Two equal rooms joined by two doors

The hard box 0 < x < 24, 0 < y < 10 has a thin hard wall at x = 12, open for 2 < y < 4 and 5 < y < 8. Bound the lowest levels of the continuum −∇².

Bounds, including those on the lowest level's shift, are rounded outwards (lower ones down, upper ones up). Gaps and the shift come from the printed numbers.

Without the wall, the first levels are 169π²/14400 = 0.1158 and 61π²/3600 = 0.167235. With the doors shut, the first is 61π²/3600 = 0.167235. At energy E, the mode sin qy with q = mπ/10 has κ = √(q² − E), and with unit value at the wall and zero at both ends, its slope drops there by D = 2κ coth 12κ.

Weinstein's method lowers the levels by relaxing ψ = 0 on the wall to the single condition ∫gψ dy = 0. Take g = 1 on (0, 1.75), 8 on (1.75, 2), 10 on (4, 4.25), 5 on (4.25, 4.75), 12 on (4.75, 5), 10 on (8, 8.25) and 1 on (8.25, 10), so that G = ∫g sin qy dy = [1 + 7 cos(7q/4) − 8 cos(2q) + 10 cos(4q) − 5 cos(17q/4) + 7 cos(19q/4) − 12 cos(5q) + 10 cos(8q) − 9 cos(33q/4) − cos(10q)]/q. At E = 0.156:

m | κ | D | G | G²/D ≤
1 | 0.239382i | −1.7366 | 11.3067 | −73.61
2 | 0.48866 | 0.9773 | 1.848 | 3.50
3 | 0.8557 | 1.711 | −0.180 | 0.02
4 | 1.193 | 2.386 | −4.483 | 8.43
5 | 1.5203 | 3.041 | 8.453 | 23.50
6 | 1.843 | 3.686 | 5.301 | 7.63
7 | 2.1634 | 4.327 | −5.169 | 6.18
8 | 2.482 | 4.964 | −4.634 | 4.33
9 | 2.7997 | 5.599 | −1.929 | 0.67
10 | 3.1167 | 6.233 | 4.488 | 3.24

The later terms add at most 15.38, for a total of at most −0.73. A negative total means that the constraint removes the one level below E, so λ₁ ≥ 0.156. From above, let ψ solve −∇²ψ = Eψ in each room. Across the doors it is piecewise linear, with 0 at the ends and 3 at 2.5, 4 at 3, 4 at 3.5, 5 at 5.5, 6 at 6.5 and 4 at 7.5. Its transform is F = [−6 sin(2q) + 4 sin(5q/2) + 2 sin(3q) + 8 sin(7q/2) − 8 sin(4q) − 10 sin(5q) + 9 sin(11q/2) + 3 sin(13q/2) + 6 sin(15q/2) − 8 sin(8q)]/q². At E = 0.159:

m | κ | D | F | F²D ≤
1 | 0.245569i | −2.4897 | 15.6229 | −607.6
2 | 0.4856 | 0.9712 | −4.139 | 16.7
3 | 0.8540 | 1.708 | −0.747 | 1.0
4 | 1.1917 | 2.383 | 5.157 | 63.4
5 | 1.5193 | 3.039 | −8.302 | 209.5
6 | 1.8423 | 3.685 | −3.855 | 54.8
7 | 2.1627 | 4.325 | 3.916 | 66.4
8 | 2.4814 | 4.963 | 2.565 | 32.7
9 | 2.799 | 5.598 | 1.369 | 10.5
10 | 3.116 | 6.232 | −1.621 | 16.4

The later terms add at most 66.1, for a total of at most −70.1. This has the sign of ∫|∇ψ|² − Eψ², so λ₁ ≤ 0.159. With several functions of each kind the sums become matrices, whose negative eigenvalues count the levels. The first row below starts afresh, with a constant g on each piece of wall and a single hat function in each door, and later rows subdivide these, most finely near the wall's tips. Levels that the first row already fixes to within 0.05% are left out.

functions g, ψ | λ₁ | λ₃ | λ₅ | λ₁'s gap/shift | time
3, 2 | 0.1542 to 0.1601 | 0.322 to 0.344 | 0.4466 to 0.4561 | 57% | 0.1 s
12, 10 | 0.1563 to 0.1575 | 0.3299 to 0.3340 | 0.4522 to 0.4535 | 12% | 0.2 s
22, 20 | 0.15674 to 0.15703 | 0.3313 to 0.3324 | 0.4526 to 0.4530 | 2.8% | 0.3 s
46, 42 | 0.156864 to 0.156890 | 0.3317 to 0.3319 | 0.4528 to 0.4529 | 0.25% | 0.5 s

The shift of λ₁ from the shut room is 0.01034 to 0.01038, and the table divides by the first. This shift is also the splitting from the lowest odd state, since that ignores the doors.